Two-dimensional H in a strip of width 0.8: a moment bootstrap for the energy, and which identities to add

An electron moves in the xz plane at distance r from a charge 1 fixed at the origin, and at distance ρ from the z axis. A hard wall confines it to ρ ≤ 0.4. E is the ground-state energy. In atomic units
  H = −∇²/2 + V, with V = −1/r.
A large variational calculation gives E ≈ 2.90708 (computed). The task is to prove a lower bound without a basis set.

The configurations are 0 ≤ ρ ≤ r with ρ ≤ 0.4. The lowest state is unique and has no nodes, so it is a function of r and ρ². With Δ = ∇², off the axis,
  |∇r|² = 1, |∇ρ|² = 1, ∇r·∇ρ = ρ/r, Δr = 1/r, Δρ = 0.

Let ψ be the lowest state, ⟨X⟩ the mean of X with weight |ψ|², and g = ∇ ln ψ. For any function f, ⟨f(H − E)⟩ = 0, which after integrating by parts reads
  ⟨f|g|²/2 + f(V − E) − Δf/4⟩ = 0.
For any vector field Y, integrating by parts gives
  ⟨Y·g + div Y/2⟩ = 0,
where div(h∇v) = ∇h·∇v + hΔv. Here Y and ∇f must stay bounded near the charges, have no jumps, and grow at most like a power, so that no boundary term is left. The bootstrap keeps a few of these identities, forgets that they come from a wave function, and allows any probability distribution of the configuration and of g that satisfies them. The bound is the lowest energy of any allowed distribution. An identity that this distribution already satisfies can't improve it alone. One that it violates may not either, if other distributions tie with it. To prove a bound, add the identities with multipliers, so that f and Y become sums. Completing the square in g gives
  ⟨f(V − E) − Δf/4 + div Y/2 − |Y|²/(2f)⟩ ≤ 0, provided that f ≥ 0.
So if the function in these brackets is nowhere negative with E₀ in place of E, then (E − E₀)⟨f⟩ ≥ 0, and E ≥ E₀. “Proved” means that this was verified rigorously for all configurations by Bernstein subdivision. Proved bounds are rounded down, and the gaps and their percentages come from the bounds and E as printed. Limits are for ε → 0⁺, and a vanishing probability can still add to a mean that is large there. The distributions are rounded, so they meet even the kept identities only to within about 3% of their terms.

Each round scans a list of 16 simple identities for single additions, taking each f with its matching Y. It also looks for groups, by adding all the identities up to some degree and, if they gain, dropping the least useful in turn. It sets aside additions that gain too little, are numerically doubtful, or would bring more than 6 new identities or 17 in all. Of the rest it keeps the one with the largest estimate of ln(old gap/new gap)/(n + 1), even if another has a better bound. Here n is the number of identities added, and the gap is to the computed E. Any other additions shown are picked afterwards, and only if their bounds are worse and don't nearly tie. The tests on the distributions also come afterwards, and play no part in the choice.

Start with (1) and (2):
  (1) f = 1: ⟨|g|²⟩/2 − ⟨1/r⟩ − E = 0.
  (2) Y = ∇r: ⟨∇r·g⟩ + ⟨1/r⟩/2 = 0.
With f = 1 and Y = 2∇r, E ≥ −2 is proved, which leaves a gap of 4.9 to the computed E.
The allowed distribution with the lowest energy is about this one (computed), which no wave function has:
  probability 0.6 at r = 0.2, ρ = 0 (along the axis), with g = −2∇r
  probability 0.4 at r = 0.4, ρ = 0.2 (at 30° to the axis), with g = −2∇r

Round 1. Some of the candidate identities, tested on this distribution with E = −2:
  (3) Y = ρ∇ρ: ⟨ρ∇ρ·g⟩ + 1/2 = 0.
    Here the left side is −0.080 + 0.500 ≈ 0.420.
  (4) f = ρ²: ⟨ρ²|g|²⟩/2 − 1/2 − ⟨ρ²/r⟩ − E⟨ρ²⟩ = 0.
    Here the left side is 0.032 − 0.500 − 0.040 + 0.032 ≈ −0.476.
  (5) Y = rρ∇ρ: ⟨rρ∇ρ·g⟩ + ⟨r⟩/2 + ⟨ρ²/r⟩/2 = 0.
    Here the left side is −0.032 + 0.140 + 0.020 ≈ 0.128.
  (6) f = r²: ⟨r²|g|²⟩/2 − 1 − ⟨r⟩ − E⟨r²⟩ = 0.
    Here the left side is 0.18 − 1.00 − 0.28 + 0.18 ≈ −0.92.
  (7) Y = r²∇r: ⟨r²∇r·g⟩ + 3⟨r⟩/2 = 0.
    Here the left side is −0.176 + 0.420 ≈ 0.244.
  (8) Y = ρ²∇r: ⟨ρ²∇r·g⟩ + 3⟨ρ²/r⟩/2 = 0.
    Here the left side is −0.0320 + 0.0600 ≈ 0.0280.
Adding identities to those kept so far would give (computed):
  (6) and (7): no gain (meaning under about 1% of what is left to gain)
  (3): no gain
  (3), (4), (5), (6) and (8): E ≥ −0.5
Keep (3), (4), (5), (6) and (8). Leaving one of them out would give, for example (computed):
  (3), (4), (5) and (6) alone: E ≥ −1.5
  (3), (4), (6) and (8) alone: E ≥ −1.7
With f = 1 + 0.3r² − 6.2ρ² and Y = (2.06 − 10ρ²)∇r + (6.5rρ − 3.6ρ)∇ρ, E ≥ −0.7 is proved, which leaves a gap of 3.6.

Round 2. Some of the candidate identities:
  (9) f = r: ⟨r|g|²⟩/2 − ⟨1/r⟩/4 − 1 − E⟨r⟩ = 0.
  (10) Y = r∇r: ⟨r∇r·g⟩ + 1 = 0.
  (11) Y = rρ²∇r: ⟨rρ²∇r·g⟩ + 2⟨ρ²⟩ = 0.
  (12) f = rρ²: ⟨rρ²|g|²⟩/2 − ⟨r⟩/2 − 5⟨ρ²/r⟩/4 − ⟨ρ²⟩ − E⟨rρ²⟩ = 0.
Adding identities to those kept so far would give (computed):
  (9) and (10): no gain
  (9), (10), (11) and (12): E ≥ 0.4
  (7): no gain
  (10): no gain
Keep (9), (10), (11) and (12). Leaving one of them out would give, for example (computed):
  (9), (10) and (11) alone: E ≥ −0.4
  (9), (10) and (12) alone: E ≥ 0.0
With f = 1 + 3.4r − 6.5ρ² − 20rρ² and Y = (3.73 + 8r − 24ρ² − 40rρ²)∇r + (2rρ − 2ρ)∇ρ, E ≥ 0.3 is proved, which leaves a gap of 2.6.
One more round was tried, but did not end in a better proved bound.

With 11 identities, the gap is 53% of the first one.